Diffusion coefficient of an exclusion process with neighbour-dependent hopping

Each site of an infinite chain is empty (0) or holds a particle (1). Strings of adjacent sites change at these rates:
0100 ⇌ 0010: 10 both ways
0101 ⇌ 0011: 1 both ways
1100 ⇌ 1010: 1 both ways
1101 ⇌ 1011: 1 both ways
In equilibrium the sites are independent, and 0, 1 have probabilities 3/4, 1/4. Particles are conserved, so there is no gap: if nothing else is conserved, hydrodynamics predicts that a wave of small wave number k relaxes at the rate Dk². Bound the Green–Kubo coefficient D.

Bounds are rounded outwards (lower ones down, upper ones up). Percentages come from the printed bounds, and the one after “at least” is rounded down.

The density is 1/4, and the particle number's variance per site is χ = 3/16. By the Varadhan–Spohn formula, Dχ is the infimum of ΣPc(d + δG)². The sum is over the forward moves, of probability P, rate c and particle displacement d, and δG is the change in any weighted count G of local patterns. G = 0 gives Dχ ≤ (27/256)(10) + (9/256) + (9/256) + (3/256) = 291/256, so D ≤ 97/16.

Upper bounds. Let N count a pattern, with * for any site. Scaling one count optimally removes b²/A, where b = ΣPc·d·δG and A = ΣPc·δG². For G = N(1*11) − N(11*1), the flux Pc, in units of 1/65536, splits by (d, δG) as (1, −1): 1890, (1, 0): 63453, (1, 1): 8640, (1, 2): 513. The distinct gains from a pattern of up to 4 sites that contains no 0, alone or less its mirror image:
G | b | A | D ≤
N(1*11) | 243/4096 | 369/4096 | 5.855
N(1*11) − N(11*1) | 243/2048 | 0.1920 | 5.672

Lower bounds. Take other reversible rates a, of either sign, on the same moves, such that forward minus backward rates in a window equal h(window less its last site) − h(window less its first). Then ΣPa·δG = 0 for every G, and Cauchy–Schwarz gives Dχ ≥ (ΣPad)²/Σ(Pa²/c).
With each rule padded to 4 sites, take a = 3 for 0100→0010, 1 for 0101→0011, 1 for 1100→1010, −1 for 1101→1011. Then h = 3[*1*] − 2[*11] + 2[1*1] − 2[11*], where brackets test a pattern. So Dχ ≥ (3/8)²/(453/2560), and D ≥ 640/151.
With each rule padded to 6 sites, take a = 5 for 001000→000100, 4 for 001001→000101, 4 for 101000→100100, 3 for 101001→100101, 1 for 001010→000110, 2 for 001011→000111, 1 for 101011→100111, 1 for 011000→010100, 2 for 111000→110100, 1 for 111001→110101, −1 for 011010→010110, 1 for 111011→110111, and otherwise 0. Then h = 5[**1**] − [**1*1] − 4[**11*] + 2[**111] + [*1**1] + 3[*1*1*] − 2[*1*11] − 4[*11**] + 2[*111*] + [1**1*] − [1*1**] − 2[11*1*] + 2[111**]. So Dχ ≥ (69/128)²/(1317/4096), and D ≥ 4.820.

Optimizing over all patterns, or all such rates, within a window:
sites | independent choices of a | D ≥ | D ≤ | seconds
2 | – | – | 6.063 | <0.01
3 | – | – | 6.063 | <0.01
4 | 2 | 4.239 | 5.672 | <0.01
5 | – | – | 5.533 | 0.01
6 | 4 | 4.836 | 5.464 | 0.05
7 | – | – | 5.434 | 0.2
8 | 10 | 5.190 | 5.419 | 0.8
10 | 32 | 5.300 | – | 2

So 5.300 ≤ D ≤ 5.419, a width of 2.2% of the upper bound. The uncorrelated estimate G = 0 is too high by at least 11%. With the same rates at other densities (a on 8 sites, G on 7):
density | bound from G = 0 | D ≥ | D ≤
1/28 | 9.369 | 9.331 | 9.345
1/10 | 8.290 | 8.050 | 8.129
1/2 | 3.250 | 2.213 | 2.387
3/4 | 1.563 | 1.184 | 1.210